Quantum Max Cut on a graph with 7 vertices and 13 edges

On 7 qubits, hᵢⱼ = (1 − SWAPᵢⱼ)/2 projects on a singlet. Bound the top eigenvalue λ of Σ hᵢⱼ over the 13 edges 1–2, 1–6, 2–3, 2–4, 2–6, 2–7, 3–4, 4–5, 4–6, 4–7, 5–6, 5–7, 6–7.

Bounds are rounded outwards (lower ones down, upper ones up). Percentages come from the printed bounds, and the share of λ that the matching achieves is rounded down.

Any state's score bounds λ from below. A maximum cut, {1,3,6,7} | {2,4,5}, misses 1–6, 2–4, 4–5, 6–7, and scores 9/2 as a product state. Singlets on the matching 2–7, 3–4, 5–6 leave 1/4 on the other edges, and score 3 + 10/4 = 5.5.

From above, a star of d edges has Σh ≤ (d+1)/2, so the positive parts of 2⟨h⟩ − 1 form a fractional matching. Its dual, yᵢ + yⱼ ≥ 1 with y = 1/2 on every vertex, gives λ ≤ (13 + 3.5)/2 = 8.25.

Squares of Hermitian operators are nonnegative, and expand by h² = h and {hᵢⱼ, hᵢₖ} = (hᵢⱼ + hᵢₖ − hⱼₖ)/2. Images are under (1 3)(4 6).
  (2 − (h₁₂ + h₂₃ + h₂₇))² = 4 − 2(h₁₂ + h₂₃ + h₂₇) − 0.5(h₁₃ + h₁₇ + h₃₇), weight 11
  (2 − (h₁₆ + h₄₆ + h₅₆ + h₆₇))² = 4 − 1.5(h₁₆ + h₄₆ + h₅₆ + h₆₇) − 0.5(h₁₄ + h₁₅ + h₁₇ + h₄₅ + h₄₇ + h₅₇), weight 4, 2 images
  (6 − 3h₁₆ − 2(h₄₆ + h₆₇) − 4h₅₆)² = 36 − 15h₁₆ − 11(h₄₆ + h₆₇) − 18h₅₆ − 3(h₁₄ + h₁₇) − 6h₁₅ − 4(h₄₅ + h₅₇) − 2h₄₇, weight 1, 2 images
  (2 − (h₂₇ + h₄₇ + h₅₇ + h₆₇))² = 4 − 1.5(h₂₇ + h₄₇ + h₅₇ + h₆₇) − 0.5(h₂₄ + h₂₅ + h₂₆ + h₄₅ + h₄₆ + h₅₆), weight 16
  (9 − 4(h₂₇ + h₄₇ + h₆₇) − 5h₅₇)² = 81 − 30(h₂₇ + h₄₇ + h₆₇) − 35h₅₇ − 8(h₂₄ + h₂₆ + h₄₆) − 10(h₂₅ + h₄₅ + h₅₆), weight 2
  (3 − 2(h₁₂ + h₁₆ + h₂₆))² = 9 − 6(h₁₂ + h₁₆ + h₂₆), weight 14, 2 images
  (3 − 2(h₄₅ + h₄₆ + h₅₆))² = 9 − 6(h₄₅ + h₄₆ + h₅₆), weight 8
The weighted sum is ≥ 0, with constant 11×4 + 2×4×4 + 2×36 + 16×4 + 2×81 + 2×14×9 + 8×9 = 698. Dropping non-edges, each coefficient of −h should reach 106:
  1–2, 2–3: 11×2 + 14×6 = 106
  1–6, 3–4: 4×1.5 + 15 + 14×6 = 105, short by 1 each
  2–4, 2–6: 16×0.5 + 2×8 + 14×6 = 108
  2–7: 11×2 + 16×1.5 + 2×30 = 106
  4–5, 5–6: 4×0.5 + 4×1.5 + 4 + 18 + 16×0.5 + 2×10 + 8×6 = 106
  4–6: 2×4×1.5 + 2×11 + 16×0.5 + 2×8 + 8×6 = 106
  4–7, 6–7: 4×0.5 + 4×1.5 + 2 + 11 + 16×1.5 + 2×30 = 105, short by 1 each
  5–7: 2×4×0.5 + 2×4 + 16×1.5 + 2×35 = 106
Since h ≤ 1, λ ≤ (698 + 4)/106 < 6.6227.

Diagonalization certifies 6.18010 ≤ λ ≤ 6.18011. Measured from the lower end, the stars are 33% off and these squares 7.2%. At level k of a hierarchy, a semidefinite program finds the best sum of squares of degree-k polynomials in Paulis or swaps:
  Pauli level 1 (13 moments): λ ≤ 7.6484, 24% off
  swap level 1 (70 moments): λ ≤ 6.3373, 2.5% off
  Pauli level 2 (70 moments): λ ≤ 6.2429, 1.0% off
  swap level 2 (127 moments, 0.7 s): λ ≤ 6.18011, <0.001% off

Uncertified ⟨h⟩ at swap level 1 (in brackets, the top eigenstate), for one edge of each symmetry class: 0.57 (0.52) on 1–2, 0.71 (0.74) on 1–6, 0.20 (0.16) on 2–4, 0.70 (0.76) on 2–7, 0.46 (0.57) on 4–5, 0.50 (0.19) on 4–6, 0.32 (0.50) on 4–7, 0.60 (0.24) on 5–7. The relaxation puts 7.660 on the 21 pairs within {1…7}, where a total spin ≥ 1/2 allows (7 − 1)(7 + 3)/8 = 7.5. That constraint alone gives 6.2911, closing 29% of the gap.

Total spin 7/2 scores 0. For each lower total spin S, the top eigenvalue, and its bound from swap level 1 with ⟨hS²⟩ = S(S+1)⟨h⟩ imposed:
  S = 5/2, irrep [6,1], dimension 7 − 1 = 6: x/2 ≈ 3.158, where x⁴ − 18x³ + 116x² − 312x + 287 = 0; bound 3.159
  S = 3/2, irrep [5,2], dimension 21 − 7 = 14: 5.219; bound 5.264
  S = 1/2, irrep [4,3], dimension 35 − 21 = 14: 6.180; bound 6.276
Only S = 1/2 has a bound reaching λ.

By the printed squares alone, the matching achieves 5.5/6.6227 ≥ 83.0% of λ.